The ⁴I terms of h¹⁷ with contact repulsion: a test of Hund's first rule by pair counting

17 spin-½ fermions occupy the 22 states of one l = 5 shell, without spin–orbit coupling. With n_λ the number of pairs of orbital angular momentum λ,
H = 100 n₀ + 26 n₂ + 15 n₄ + 12 n₆ + 12 n₈ + 18 n₁₀,
scaled and rounded from a contact repulsion. Bound E, the lowest of the 18 ⁴I terms, and compare it with the term that Hund's rules pick.

Bounds are rounded outwards (lower ones down, upper ones up), and the distance to Hund's term up. Gaps and percentages come from the printed numbers.

Hund's term ⁶U occurs once and contains the determinant with m = 5, …, −5 up and m = 5, 4, 3, 2, 1, 0 down. That has n₀ = 6/11, n₁ = 54/11, n₂ = 30/11, n₃ ≈ 11.86, n₄ = 54/11, n₅ = 58/3, n₆ = 78/11, n₇ ≈ 27.43, n₈ = 102/11, n₉ ≈ 36.46 and n₁₀ = 126/11, so, from the unrounded numbers, E(⁶U) ≈ 601.636.

Minimizing ⟨H⟩ over mean n_λ ≥ 0, under conditions that every state obeys, bounds E from below. Of the 136 pairs, spin 3/2 makes Y = n₁ + n₃ + n₅ + n₇ + n₉ = S(S + 1)/2 + 3·17·15/8 = 195/2 triplets. L = 6 fixes X = 2 n₁ + 6 n₂ + 12 n₃ + 20 n₄ + 30 n₅ + 42 n₆ + 56 n₇ + 72 n₈ + 90 n₉ + 110 n₁₀ at 42 + 17·15·30 = 7692. So E ≥ 462.00, at n₆ = 18, n₇ = 195/2 and n₈ = 41/2. The squares of the charge and spin multipoles of rank k ≤ 10 can't be negative: G_k = 17 + 2 Σ R_k n_λ ≥ 0 and G′_k = 51 + 2 (Σ_(λ odd) − 3 Σ_(λ even)) R_k n_λ ≥ 0, with the 6j symbol R_k = 11(−1)^λ{5 5 λ; 5 5 k}. The five holes form pairs too. In a channel of w = 2λ + 1 (singlet) or 3(2λ + 1) (triplet) states, reordering the operators counts h_λ = n_λ + w(1 − 2·17/22) ≥ 0 of them, so n₀ ≥ 6/11, n₁ ≥ 54/11, n₂ ≥ 30/11, n₃ ≥ 126/11, n₄ ≥ 54/11, n₅ ≥ 18, n₆ ≥ 78/11, n₇ ≥ 270/11, n₈ ≥ 102/11, n₉ ≥ 342/11 and n₁₀ ≥ 126/11. With v particles unpaired (the seniority), the quasi-spin Casimir gives n₀ = (17 − v)(7 − v)/44. The levels divide into 2 with v = 3 and 16 with v = 5, so n₀ ≤ 14/11.

Each step imposes the violated condition that raises the bound most. Only the closest runners-up are named, and bounds come from the unrounded minima.
1. Imposing n₁₀ ≥ 126/11 gives E ≥ 530.72, at n₁ ≈ 3.04, n₆ = 595/22, n₇ ≈ 94.46 and n₁₀ = 126/11. In its place, n₀ ≥ 6/11 would give 510.00, n₂ ≥ 30/11 would give 500.18 and n₄ ≥ 54/11 would give 476.72.
2. Imposing n₀ ≥ 6/11 gives E ≥ 578.72, at n₀ = 6/11, n₁ = 47/18, n₆ = 53/2, n₇ = 854/9 and n₁₀ = 126/11. In its place, n₂ ≥ 30/11 would give 568.90, n₄ ≥ 54/11 would give 545.45 and n₁ ≥ 54/11 would give no gain.
3. Imposing n₂ ≥ 30/11 gives E ≥ 616.90, at n₀ = 6/11, n₁ ≈ 0.793, n₂ = 30/11, n₆ = 523/22, n₇ ≈ 96.71 and n₁₀ = 126/11. In its place, n₄ ≥ 54/11 would give 593.45.
4. Imposing n₄ ≥ 54/11 gives E ≥ 631.63, at n₀ = 6/11, n₂ = 30/11, n₄ = 54/11, n₆ = 918/55, n₇ = 195/2, n₈ ≈ 2.17 and n₁₀ = 126/11. In its place, n₁ ≥ 54/11 would give no gain.
5. Imposing n₁ ≥ 54/11 gains nothing, but moves the minimum to n₀ = 6/11, n₁ = 54/11, n₂ = 30/11, n₄ = 54/11, n₆ = 432/55, n₇ ≈ 92.59, n₈ ≈ 11.01 and n₁₀ = 126/11.
6. Imposing n₃ ≥ 126/11 gains nothing, but moves the minimum to n₀ = 6/11, n₁ = 54/11, n₂ = 30/11, n₃ = 126/11, n₄ = 54/11, n₇ ≈ 73.24, n₈ = 415/22, n₉ ≈ 7.89 and n₁₀ = 126/11.
7. Imposing n₅ ≥ 18 gains nothing, but moves the minimum to n₀ = 6/11, n₁ = 54/11, n₂ = 30/11, n₃ = 126/11, n₄ = 54/11, n₅ = 18, n₆ = 415/22, n₇ ≈ 24.83, n₉ ≈ 38.30 and n₁₀ = 126/11.
8. Imposing n₈ ≥ 102/11 gains nothing, but moves the minimum to n₀ = 6/11, n₁ = 54/11, n₂ = 30/11, n₃ = 126/11, n₄ = 54/11, n₅ = 18, n₆ = 211/22, n₇ ≈ 33.02, n₈ = 102/11, n₉ ≈ 30.12 and n₁₀ = 126/11.
9. Imposing n₉ ≥ 342/11 gains nothing, but moves the minimum to n₀ = 6/11, n₁ ≈ 5.52, n₂ = 30/11, n₃ = 126/11, n₄ = 54/11, n₅ = 18, n₆ = 211/22, n₇ ≈ 31.43, n₈ = 102/11, n₉ = 342/11 and n₁₀ = 126/11.
10. G₂ = 17 + (390 n₀ + 351 n₁ + 277 n₂ + 176 n₃ + 60 n₄ − 55 n₅ − 149 n₆ − 198 n₇ − 174 n₈ − 45 n₉ + 225 n₁₀)/195 is −2.8 there. Imposing G₂ ≥ 0 gains nothing, but moves the minimum to n₀ = 6/11, n₁ ≈ 6.21, n₂ = 30/11, n₃ = 126/11, n₄ = 54/11, n₅ = 18, n₆ = 211/22, n₇ ≈ 29.65, n₈ = 102/11, n₉ ≈ 32.19 and n₁₀ = 126/11.
Now all 31 hold. The linear program's multipliers give a certificate, in which no term after the first is negative in this sector. Using Σ n_λ = 136,
H = 6948/11 + 6 h₁₀ + 88 h₀ + 14 h₂ + 3 h₄ − 12 (Y − 195/2) ≥ 6948/11.

The best ⁴I vector in 149 determinants, with n_λ ≈ 0.55, 5.62, 2.73, 12.62, 4.97, 19.99, 8.13, 26.19, 10.66, 33.08, 11.46, gives E ≤ 631.91. Its excess of 0.28 over 631.63 comes from the certificate's terms (multiplier times value in the unrounded state), led by 3·0.0615 for h₄ (66%), 6·0.00980 for h₁₀ (21%) and 14·0.00183 for h₂ (9%). The other 4% is rounding and smaller terms. The linear program (10 ms) leaves a gap of 0.92% of 30.28, that vector's distance to ⁶U. For O cubic in the fermion operators, O†O + OO† ≥ 0 has no three-body part. These T1 and T2 conditions (0.2 s) don't change the figure.
So 29.99 ≤ E − E(⁶U) ≤ 30.28. The ⁴I terms obey Hund's first rule, as is proved from step 3 on.

Lower and upper bounds on the lowest term of each of these types, measured from ⁶U:
term | how many | linear program | + T1, T2 | at most
⁴D | 10 | 29.99 | 29.99 | 31.00
⁴F | 13 | 29.99 | 29.99 | 30.16
⁴G | 16 | 29.99 | 29.99 | 30.45
⁴H | 17 | 29.99 | 29.99 | 30.14
⁴I | 18 | 29.99 | 29.99 | 30.28
⁴K | 18 | 29.99 | 29.99 | 30.09
⁴L | 17 | 29.99 | 29.99 | 30.21
⁴M | 16 | 29.99 | 29.99 | 30.23
⁴N | 14 | 29.99 | 29.99 | 30.70